An electron outside a neutral metal sphere

The sphere has radius a = 30 and charge 0, and the electron has ℓ = 1. At height z, with the centrifugal term included, v = 0.25/z − 0.25/(z + 60) − 16/(z + 30)². In atomic units H = −½ d²/dz² + V on the continuum z > 0, with a hard wall at 0 and V = −v. Enclose E, the lowest level.

Bounds are rounded outwards (lower ones down, upper ones up). Gaps and percentages come from the printed numbers.

Near 0, v ≈ 0.25/z − 79/3600, and far out v ≈ −1/(z + 30)² + 13500/(z + 30)⁴.

The positive function ψ = z (z + 25)^(−2.35) exp(−0.156z) has
  Hψ/ψ = V − 0.012168 + 0.25/z − 0.4606/(z + 25) − 3.93625/(z + 25)².
Interval arithmetic shows that this exceeds −0.0151 everywhere, so by Barta's theorem E does too.
Some values, each from the unrounded v:
z | z·v | V | Hψ/ψ
0.2 | 0.246 | −1.23 | −0.0149
0.7 | 0.235 | −0.336 | −0.0150
2 | 0.211 | −0.105 | −0.0150
3 | 0.194 | −0.0647 | −0.0150
5 | 0.165 | −0.0331 | −0.0150
7 | 0.142 | −0.0203 | −0.0150
10 | 0.114 | −0.0114 | −0.0150
20 | 0.0595 | −0.00298 | −0.0148
30 | 0.0333 | −0.00111 | −0.0146

Temple's E ≥ ⟨H⟩ − variance/(ρ − ⟨H⟩) needs a floor ρ under all but one level. Counting nodes in a staircase below V gives ρ = −0.0002. The trial φ = z exp(−0.25z) has Hφ = z (−0.03125)exp(−0.25z) + (V + 0.25/z)φ, so ⟨H⟩ ≈ 0.031250 − 0.046045 = −0.014795, the first term being kinetic, with variance 5.63e-6. Subtracting 5.63e-6/0.0146 gives E ≥ −0.01519.

Lehmann's and Ritz's bounds from z (1 + (α − 0.25)z)exp(−αz), with a geometric sequence of α chosen afresh in each row. The moments (uncertified) are Ritz's, and the variance is that of the mixture with the highest Temple bound. Gaps are relative to the binding at the best upper bound.
functions | first α | ratio | ⟨z⟩ | ⟨v⟩ | variance | lower | upper | gap/binding | seconds, given the α
1 | 0.25 | – | 6.00 | 0.0460 | 5.6e-6 | −0.01519 | −0.01479 | 0.027 | 0.02
2 | 0.24 | 1.2 | 6.57 | 0.0418 | 1.9e-7 | −0.0149750 | −0.0149663 | 5.8e-4 | 0.02
3 | 0.2 | 1.2 | 6.62 | 0.0418 | 1.8e-9 | −0.014972020 | −0.014971935 | 5.7e-6 | 0.02
5 | 0.2 | 1.2 | 6.62 | 0.0418 | 3.2e-11 | −0.01497194379 | −0.01497194323 | 3.7e-8 | 0.03

So −0.01497194379 ≤ E ≤ −0.01497194323. Half of the variance comes from z < 8.6 with one function, and from z < 32 with 5. Relative to the binding energy, the earlier lower bound falls short of the best upper one by 0.86% (Barta). The state is bound by about 407 meV, 0.35 nm above the wall on average.

Varying a:
a | lower | upper
10.5 | −0.000388 | −0.000387
21 | −0.010082 | −0.010081
30 | −0.014972 | −0.014971
42 | −0.018842 | −0.018841
84 | −0.024487 | −0.024486